# A lower bound on the energy of every unrestricted Hartree–Fock determinant with a given spin projection: 6 electrons in 5 orbitals of [H₃C···H···CH₂CH=CH₂]⁻ with H1 1.20 Å from C2 and 1.49 Å from C6

The reacting complex [H₃C···H···CH₂CH=CH₂]⁻, with H1 1.20 Å from C2 and 1.49 Å from C6, in a straight line. Bond lengths in Å: C2–H5 1.08. We keep 6 electrons in 5 localized RHF/6-31G orbitals, and freeze the other 28. Filled in the mean field: 1 = σ(C2–H5), 2 = σ(H1–C2), 3 = sp(C6). Empty: 4 = σ*(C2–H5), 5 = σ*(C2–H1–C6). Only the repulsion integrals that round to at least 10 millihartree in size are kept, and the mean field of the others is included in h.

H = Σ h_pq E_pq + ½ Σ (pq|rs) (E_pq E_rs − δ_qr E_ps), where E_pq = a†_p↑ a_q↑ + a†_p↓ a_q↓. It is defined by these rounded integrals, in millihartree, with h_pq = h_qp and (pq|rs) = (qp|rs) = (rs|pq). Any others are zero.
h11 = −2332, h22 = −2382, h33 = −1752, h44 = −1494, h55 = −1509, h12 = −156, h13 = −6, h14 = −208, h15 = −53, h23 = −199, h24 = −46, h25 = −21, h35 = 193
(11|11) = 670, (11|22) = 418, (11|33) = 204, (11|44) = 625, (11|55) = 356, (22|22) = 639, (22|33) = 319, (22|44) = 437, (22|55) = 574, (33|33) = 558, (33|44) = 207, (33|55) = 431, (44|44) = 630, (44|55) = 372, (55|55) = 635
(12|12) = 23, (14|14) = 154, (15|15) = 13, (23|23) = 15, (24|24) = 25, (25|25) = 131, (35|35) = 73, (45|45) = 14
(11|12) = 14, (11|14) = −13, (11|15) = 15, (11|24) = 28, (11|25) = 84, (11|35) = −49, (22|12) = 31, (22|14) = 98, (22|15) = 19, (22|23) = 24, (22|25) = 18, (22|35) = −93, (33|12) = 11, (33|14) = 22, (33|23) = 21, (33|25) = −85, (33|35) = 56, (44|15) = 11, (44|24) = 19, (44|25) = 93, (44|35) = −52, (55|12) = 22, (55|14) = 79, (55|15) = 15, (55|23) = 44, (55|25) = −73, (55|35) = −77
(12|14) = 11, (12|15) = 16, (12|24) = 19, (12|45) = 14, (14|25) = 35, (14|35) = −15, (15|24) = 14, (15|45) = 12, (23|25) = −36, (23|35) = −19, (24|45) = 17, (25|35) = 12

Proved bounds are rounded outwards, and the gaps between them come from the printed numbers. Means, estimates and other approximate numbers below are rounded one at a time, so a list of them can miss its exact total in the last digit, and one that shows as zero may just be small.

Let E be the lowest energy of any single determinant with three up and three down electrons, whose orbitals are real combinations of these and may differ between the spins. A self-consistent field calculation finds only a stationary point. The aim is to prove how far below it the global minimum can be.

## The energy as a quadratic polynomial

A determinant is described by a density matrix γ for each spin, which is symmetric, has γ² = γ, and has the number of electrons as its trace. The mean-field determinant |22200⟩ has the energy −7377. If δ↑ and δ↓ are the changes in γ from it, and δ is their sum, the energy changes by exactly
Σ_σ tr F_σ δ_σ + ½ Σ (pq|rs) δ_pq δ_rs − ½ Σ_σ Σ (pr|qs) δ_σpq δ_σrs.
Its Fock matrix F_σpq = h_pq + Σ (pq|rs)(γ↑ + γ↓)_rs − Σ (pr|qs) γ_σrs is
for both spins: F11 = −441, F22 = −307, F33 = −163, F44 = 865, F55 = 996, F12 = −89, F13 = −6, F23 = −154, F24 = −1, F25 = −2, F35 = 1
The exchange term makes this polynomial non-convex. But we may add Σ_σ tr Λ_σ (γ_σ² − γ_σ) for any symmetric matrices Λ, as that is zero for every determinant. It adds tr Λ δ² to the quadratic part. If that makes it positive definite, completing the square gives a lower bound. We settle for the first such bound that comes within 2 millihartree of our upper bound, if one does.

## The natural multipliers

To cancel the linear terms among the filled orbitals and among the empty ones, take Λ = γ (μ − F) γ + (1 − γ)(F − μ)(1 − γ), where μ is free because the trace of δ_σ is zero. That leaves only the elements of F between filled and empty orbitals, which vanish at a stationary point. Choose μ to make the quadratic part as positive as possible:
for both spins, μ = 360: Λ11 = 801, Λ22 = 667, Λ33 = 523, Λ44 = 505, Λ55 = 636, Λ12 = 89, Λ13 = 6, Λ23 = 154

Two kinds of change are most likely to make the quadratic part negative, because they move the two spins oppositely and so cost no Coulomb energy. Let Δ = F_aa − F_ii, averaged over the spins that move. Rotating a filled orbital i towards an empty one a, with δ↑_ia = −δ↓_ia = x, gives 2x² (Δ − (ii|aa) − (ia|ia)). Moving occupation, with δ↑_aa = −δ↑_ii = −δ↓_aa = δ↓_ii = x, gives 2x² (Δ − ½ (ii|ii) − ½ (aa|aa) + (ia|ia)).

| i → a | Δ | bracket for rotating | bracket for moving occupation |
| --- | --- | --- | --- |
| 1 → 4 | 1306 | 527 | 810 |
| 1 → 5 | 1437 | 1068 | 797.5 |
| 2 → 4 | 1172 | 710 | 562.5 |
| 2 → 5 | 1303 | 598 | 797 |
| 3 → 4 | 1028 | 821 | 434 |
| 3 → 5 | 1159 | 655 | 635.5 |

An exact Cholesky factorization shows that the quadratic part is positive definite on traceless δ↑ and δ↓. Its lowest eigenvalue, for tr δ↑² + tr δ↓² = 1, is about 172. Completing the square on the linear terms that remain puts the polynomial's minimum at most 0.1 below −7377, so E ≥ −7377.1.

Going downhill numerically from 40 random starts gets only about 0.013 below the mean field, so we keep the mean-field determinant.

## What correlation adds

Let E′ be the lowest energy of any state of 6 electrons.

H is small enough to diagonalize numerically, so we use the ground state and its energy to choose a short trial state, allowing up to six configurations and 20 determinants in all. For an upper bound, mix these configurations, where |↑↓2↑↓⟩ means a†_1↑ a†_2↓ a†_3↑ a†_3↓ a†_4↑ a†_5↓ acting on the vacuum, and so on:
φ1 = |22200⟩
φ2 = |02220⟩
φ3 = |20202⟩
φ4 = |22002⟩
φ5 = |↑↑2↓↓⟩ + |↑↓2↑↓⟩ − 2|↑↓2↓↑⟩ − 2|↓↑2↑↓⟩ + |↓↑2↓↑⟩ + |↓↓2↑↑⟩
The determinant |22200⟩ has the energy −2·2332 − 2·2382 − 2·1752 + 670 + 639 + 558 + 4·418 + 4·204 + 4·319 − 2·23 − 2·15 = −7377. By the Slater–Condon rules, the lower triangle of ⟨φi|H + 7377|φj⟩ is
φ1: 0
φ2: 154, 1720
φ3: 131, 0, 1846
φ4: 73, 0, 15, 1933
φ5: −210, −126, −126, 0, 22236
Take ψ′ = 100 φ1 − 9 φ2 − 7 φ3 − 4 φ4 + φ5. Then ⟨ψ′|H + 7377|ψ′⟩ = −273190 and ⟨ψ′|ψ′⟩ = 10158, so E′ ≤ −7377 − 273190/10158 ≤ −7403.8.

So no such determinant comes within 26.7 of the true energy.

## Result

So −7377.1 ≤ E ≤ −7377.0 is proved for this Hamiltonian. No such determinant is more than 0.1 below the mean-field one.

# The same method for two C–H σ bonds and one lone pair of [H₃C···H···CH₂CH=CH₂]⁻ with H1 1.78 Å from C2 and 1.13 Å from C6

The reacting complex [H₃C···H···CH₂CH=CH₂]⁻, with H1 1.78 Å from C2 and 1.13 Å from C6, in a straight line. Bond lengths in Å: C2–H5 1.08. We keep 6 electrons in 5 localized RHF/6-31G orbitals, and freeze the other 28. Filled in the mean field: 1 = σ(C2–H5), 2 = sp(C2), 3 = σ(H1–C6). Empty: 4 = σ*(C2–H5), 5 = σ*(H1–C6). Only the repulsion integrals that round to at least 10 millihartree in size are kept, and the mean field of the others is included in h.

H = Σ h_pq E_pq + ½ Σ (pq|rs) (E_pq E_rs − δ_qr E_ps), where E_pq = a†_p↑ a_q↑ + a†_p↓ a_q↓. It is defined by these rounded integrals, in millihartree, with h_pq = h_qp and (pq|rs) = (qp|rs) = (rs|pq). Any others are zero.
h11 = −2241, h22 = −2007, h33 = −2013, h44 = −1413, h55 = −1300, h12 = −134, h13 = −9, h14 = −196, h15 = 22, h23 = −121, h24 = −46, h25 = 63, h35 = −208, h45 = 10
(11|11) = 665, (11|22) = 416, (11|33) = 198, (11|44) = 622, (11|55) = 254, (22|22) = 560, (22|33) = 294, (22|44) = 440, (22|55) = 377, (33|33) = 659, (33|44) = 202, (33|55) = 597, (44|44) = 630, (44|55) = 264, (55|55) = 628
(12|12) = 27, (14|14) = 153, (23|23) = 10, (24|24) = 27, (25|25) = 56, (35|35) = 140
(11|12) = 10, (11|14) = −15, (11|24) = 29, (11|25) = −71, (11|35) = 36, (22|12) = 30, (22|14) = 95, (22|15) = −11, (22|23) = 20, (22|25) = −68, (22|35) = 68, (33|12) = 14, (33|14) = 21, (33|25) = 86, (44|24) = 20, (44|25) = −79, (44|35) = 38, (55|12) = 19, (55|14) = 42, (55|23) = 21, (55|25) = 69, (55|35) = 64
(12|14) = 12, (12|15) = −10, (12|24) = 21, (14|25) = −28, (23|35) = 35, (24|45) = −11

Let E be the lowest energy of any single determinant with three up and three down electrons, whose orbitals are real combinations of these and may differ between the spins.

## The energy as a quadratic polynomial

The mean-field determinant |22200⟩ has the energy −7080.
Its Fock matrix F_σpq = h_pq + Σ (pq|rs)(γ↑ + γ↓)_rs − Σ (pr|qs) γ_σrs is
for both spins: F11 = −375, F22 = −64, F33 = −380, F44 = 935, F55 = 960, F12 = −66, F13 = −9, F23 = −101, F45 = 10

## The natural multipliers

Choose μ to make the quadratic part as positive as possible:
for both spins, μ = 411: Λ11 = 786, Λ22 = 475, Λ33 = 791, Λ44 = 524, Λ55 = 549, Λ12 = 66, Λ13 = 9, Λ23 = 101, Λ45 = 10

| i → a | Δ | bracket for rotating | bracket for moving occupation |
| --- | --- | --- | --- |
| 1 → 4 | 1310 | 535 | 815.5 |
| 1 → 5 | 1335 | 1081 | 688.5 |
| 2 → 4 | 999 | 532 | 431 |
| 2 → 5 | 1024 | 591 | 486 |
| 3 → 4 | 1315 | 1113 | 670.5 |
| 3 → 5 | 1340 | 603 | 836.5 |

An exact Cholesky factorization shows that the quadratic part is positive definite on traceless δ↑ and δ↓. Its lowest eigenvalue, for tr δ↑² + tr δ↓² = 1, is about 174. There is no linear term, so E ≥ −7080.0.

## What correlation adds

Let E′ be the lowest energy of any state of 6 electrons.

H is small enough to diagonalize numerically, so we use the ground state and its energy to choose a short trial state, allowing up to six configurations and 20 determinants in all. For an upper bound, mix these configurations, where |22200⟩ means a†_1↑ a†_1↓ a†_2↑ a†_2↓ a†_3↑ a†_3↓ acting on the vacuum, and so on:
φ1 = |22200⟩
φ2 = |02220⟩
φ3 = |22002⟩
φ4 = |20202⟩
The determinant |22200⟩ has the energy −2·2241 − 2·2007 − 2·2013 + 665 + 560 + 659 + 4·416 + 4·198 + 4·294 − 2·27 − 2·10 = −7080. By the Slater–Condon rules, the lower triangle of ⟨φi|H + 7080|φj⟩ is
φ1: 0
φ2: 153, 1733
φ3: 140, 0, 1859
φ4: 56, 0, 10, 1840
Take ψ′ = 50 φ1 − 4 φ2 − 4 φ3 − φ4. Then ⟨ψ′|H + 7080|ψ′⟩ = −63408 and ⟨ψ′|ψ′⟩ = 2533, so E′ ≤ −7080 − 63408/2533 ≤ −7105.0.

So no such determinant comes within 25 of the true energy.

## Result

So it is proved that E = −7080 exactly: the mean-field determinant is the global minimum.

# The same method for two C–H σ bonds and one lone pair of [H₃C···H···CH₂CH=CH₂]⁻ with H1 2.37 Å from C2 and 1.10 Å from C6

The reacting complex [H₃C···H···CH₂CH=CH₂]⁻, with H1 2.37 Å from C2 and 1.10 Å from C6, in a straight line. Bond lengths in Å: C2–H5 1.08. We keep 6 electrons in 5 localized RHF/6-31G orbitals, and freeze the other 28. Filled in the mean field: 1 = σ(C2–H5), 2 = sp(C2), 3 = σ(H1–C6). Empty: 4 = σ*(C2–H5), 5 = σ*(H1–C6). Only the repulsion integrals that round to at least 10 millihartree in size are kept, and the mean field of the others is included in h.

H = Σ h_pq E_pq + ½ Σ (pq|rs) (E_pq E_rs − δ_qr E_ps), where E_pq = a†_p↑ a_q↑ + a†_p↓ a_q↓. It is defined by these rounded integrals, in millihartree, with h_pq = h_qp and (pq|rs) = (qp|rs) = (rs|pq). Any others are zero.
h11 = −2162, h22 = −1835, h33 = −1918, h44 = −1331, h55 = −1135, h12 = −106, h13 = −3, h14 = −180, h23 = −39, h24 = −45, h25 = 72, h35 = −144, h45 = 14
(11|11) = 666, (11|22) = 413, (11|33) = 167, (11|44) = 623, (11|55) = 196, (22|22) = 547, (22|33) = 235, (22|44) = 437, (22|55) = 279, (33|33) = 672, (33|44) = 170, (33|55) = 615, (44|44) = 630, (44|55) = 202, (55|55) = 623
(12|12) = 27, (14|14) = 153, (24|24) = 27, (25|25) = 27, (35|35) = 149
(11|14) = −14, (11|24) = 29, (11|25) = −55, (11|35) = 26, (22|12) = 29, (22|14) = 93, (22|23) = 11, (22|25) = −60, (22|35) = 47, (33|12) = 10, (33|14) = 14, (33|23) = −11, (33|25) = 60, (44|24) = 21, (44|25) = −61, (44|35) = 27, (55|12) = 13, (55|14) = 24, (55|25) = 54, (55|35) = 45
(12|14) = 13, (12|24) = 20, (14|25) = −21, (23|35) = 22

Let E be the lowest energy of any single determinant with three up and three down electrons, whose orbitals are real combinations of these and may differ between the spins.

## The energy as a quadratic polynomial

The mean-field determinant |22200⟩ has the energy −6739.
Its Fock matrix F_σpq = h_pq + Σ (pq|rs)(γ↑ + γ↓)_rs − Σ (pr|qs) γ_σrs is
for both spins: F11 = −363, F22 = −19, F33 = −442, F44 = 949, F55 = 869, F12 = −57, F13 = −3, F23 = −39, F35 = 2, F45 = 14

## The natural multipliers

Choose μ to make the quadratic part as positive as possible:
for both spins, μ = 398: Λ11 = 761, Λ22 = 417, Λ33 = 840, Λ44 = 551, Λ55 = 471, Λ12 = 57, Λ13 = 3, Λ23 = 39, Λ45 = 14

| i → a | Δ | bracket for rotating | bracket for moving occupation |
| --- | --- | --- | --- |
| 1 → 4 | 1312 | 536 | 817 |
| 1 → 5 | 1232 | 1036 | 587.5 |
| 2 → 4 | 968 | 504 | 406.5 |
| 2 → 5 | 888 | 582 | 330 |
| 3 → 4 | 1391 | 1221 | 740 |
| 3 → 5 | 1311 | 547 | 812.5 |

An exact Cholesky factorization shows that the quadratic part is positive definite on traceless δ↑ and δ↓. Its lowest eigenvalue, for tr δ↑² + tr δ↓² = 1, is about 129. Completing the square on the linear terms that remain puts the polynomial's minimum at most 0.1 below −6739, so E ≥ −6739.1.

Going downhill numerically from 40 random starts gets only about 0.0070 below the mean field, so we keep the mean-field determinant.

## What correlation adds

Let E′ be the lowest energy of any state of 6 electrons.

H is small enough to diagonalize numerically, so we use the ground state and its energy to choose a short trial state, allowing up to six configurations and 20 determinants in all. For an upper bound, mix these configurations, where |22200⟩ means a†_1↑ a†_1↓ a†_2↑ a†_2↓ a†_3↑ a†_3↓ acting on the vacuum, and so on:
φ1 = |22200⟩
φ2 = |02220⟩
φ3 = |22002⟩
The determinant |22200⟩ has the energy −2·2162 − 2·1835 − 2·1918 + 666 + 547 + 672 + 4·413 + 4·167 + 4·235 − 2·27 = −6739. By the Slater–Condon rules, the lower triangle of ⟨φi|H + 6739|φj⟩ is
φ1: 0
φ2: 153, 1734
φ3: 149, 0, 1755
Take ψ′ = 50 φ1 − 4 φ2 − 4 φ3. Then ⟨ψ′|H + 6739|ψ′⟩ = −64976 and ⟨ψ′|ψ′⟩ = 2532, so E′ ≤ −6739 − 64976/2532 ≤ −6764.6.

So no such determinant comes within 25.5 of the true energy.

## Result

So −6739.1 ≤ E ≤ −6739.0 is proved for this Hamiltonian. No such determinant is more than 0.1 below the mean-field one.